Two-mode Rabi model with a Kerr term: can a converged truncation be trusted?

A doublet (σz = ±1, σ₊ = σ₋† = |↑⟩⟨↓|) couples to untruncated oscillators a and b. In units of a's quantum,
H = a†a + b†b + 2.5σz + 0.0001a†²a² + 0.9(ab + a†b†)(σ₊ + σ₋).
Among the states that H connects to |0,0,↓⟩ (no quanta in a, none in b), the lowest level seems to settle when a few are kept. Is that plateau the sector's ground energy?

Bounds are rounded outwards (lower ones down, upper ones up). Gaps and percentages come from the printed numbers, and the percentage for the plateau is rounded up.

abσ₊ annihilates |0,0,↓⟩, and a†b†σ₊ and a†b†σ₋ alternately generate |0,0,↓⟩, |1,1,↑⟩, |2,2,↓⟩, |3,3,↑⟩, |4,4,↓⟩, …. In this chain d(n) = ⟨n|H|n⟩ and β(n) = ⟨n−1|H|n⟩², counting sites from 0.
|2j,2j,↓⟩: d(2j) = 2j + 2j − 2.5 + 0.0001(2j)(2j−1) = 0.0004j² + 3.9998j − 2.5, β(2j) = 0.81(2j)².
|2j+1,2j+1,↑⟩: d(2j+1) = (2j+1) + (2j+1) + 2.5 + 0.0001(2j+1)(2j) = 0.0004j² + 4.0002j + 4.5, β(2j+1) = 0.81(2j+1)².
Thus d = −2.5, 4.5, 1.5002, 8.5006, 5.5012, 12.502, 9.503, 16.5042, … and β = 0, 0.81, 3.24, 7.29, 12.96, 20.25, 29.16, 39.69, ….

Cut after sites 1, 2, 3, 4, 6 and 8, the chain gives the upper bounds −2.613862, −2.627703, −2.630675, −2.631299, −2.631493 and −2.631506.

Further along, a flat wave of alternating sign has about this energy:
n | (d(n) + d(n+1))/2 | β(n+1) | β(n+2) | mean d minus both √β
2 | 5.0004 | 7.29 | 12.96 | −1.30
4 | 9.0016 | 20.25 | 29.16 | −0.898
10 | 21.01 | 98.01 | 116.64 | 0.310
20 | 41.04 | 357.21 | 392.04 | 2.34
40 | 81.16 | 1361.61 | 1428.84 | 6.46
100 | 202 | 8262.81 | 8427.24 | 19.3
200 | 405 | 32724.81 | 33051.24 | 42.3
400 | 817 | 130248.81 | 130899.24 | 94.3

For any weight q > 0, a link can lower the energy by at most qψ(n)² + (β/q)ψ(n−1)², by a completed square. So H ≥ diag R, with R(n) = d(n) − q(n) − β(n+1)/q(n+1) and q(0) = 0. The weights q(2j) = 1.25(2j) and q(2j+1) = 1.25(2j+1) give
R(2j) = 0.0004j² + 3.9998j − 2.5 − 1.25(2j) − 0.648(2j+1) = 0.0004j² + 0.2038j − 3.148,
R(2j+1) = 0.0004j² + 4.0002j + 4.5 − 1.25(2j+1) − 0.648(2j+2) = 0.0004j² + 0.2042j + 1.954.
So the lowest energy is E ≥ R(0) = −3.148.

Now keep up to 10 sites exact. For the tail, q(2j) = 2j and q(2j+1) = 2j+1 give
R(2j) = 0.0004j² + 3.9998j − 2.5 − 2j − 0.81(2j+1) = 0.0004j² + 0.3798j − 3.31,
R(2j+1) = 0.0004j² + 4.0002j + 4.5 − (2j+1) − 0.81(2j+2) = 0.0004j² + 0.3802j + 1.88.
Beyond site 9, R(n) ≥ R(10) = −1.401 ≥ x = −2.63152, so there the pivots of H − x, eliminated inwards by p(n) = d(n) − x − β(n+1)/p(n+1), are at least q(n). From q(10) = 10, rounding down:
p(9): 23.13872 − 81/10 → 15.03872
p(8): 16.13712 − 65.61/15.03872 → 11.77438
p(7): 19.13572 − 51.84/11.77438 → 14.73294
p(6): 12.13452 − 39.69/14.73294 → 9.44055
p(5): 15.13352 − 29.16/9.44055 → 12.04471
p(4): 8.13272 − 20.25/12.04471 → 6.45148
p(3): 11.13212 − 12.96/6.45148 → 9.12327
p(2): 4.13172 − 7.29/9.12327 → 3.33266
p(1): 7.13152 − 3.24/3.33266 → 6.15932
p(0): 0.13152 − 0.81/6.15932 → 0.00001
All are positive, so E ≥ −2.63152. Each row below is a separate certificate, whose pivots keep more digits than the worked ones. With S = d(0) − E ≈ 0.132:
last site kept | lower (pivots) | upper (chain cut there) | gap/S | time
1 | −2.93 (tail) | −2.61 | 2.4 | 5 ms
2 | −2.654 | −2.627 | 0.20 | 3 ms
4 | −2.63225 | −2.63129 | 0.0073 | 4 ms
5 | −2.63156 | −2.63145 | 8.3e-4 | 5 ms
7 | −2.6315119 | −2.6315039 | 6.1e-5 | 5 ms
9 | −2.63150825 | −2.63150758 | 5.1e-6 | 5 ms
(tail): set by the least R further out.

So the plateau is the lowest level, to within 0.002% of S. The last trial state peaks on site 0, |0,0,↓⟩, with ⟨a†a⟩ ≈ 0.0353, ⟨b†b⟩ ≈ 0.0353 and ⟨σz⟩ ≈ −0.957 (uncertified). The first bound is short by 391% of S.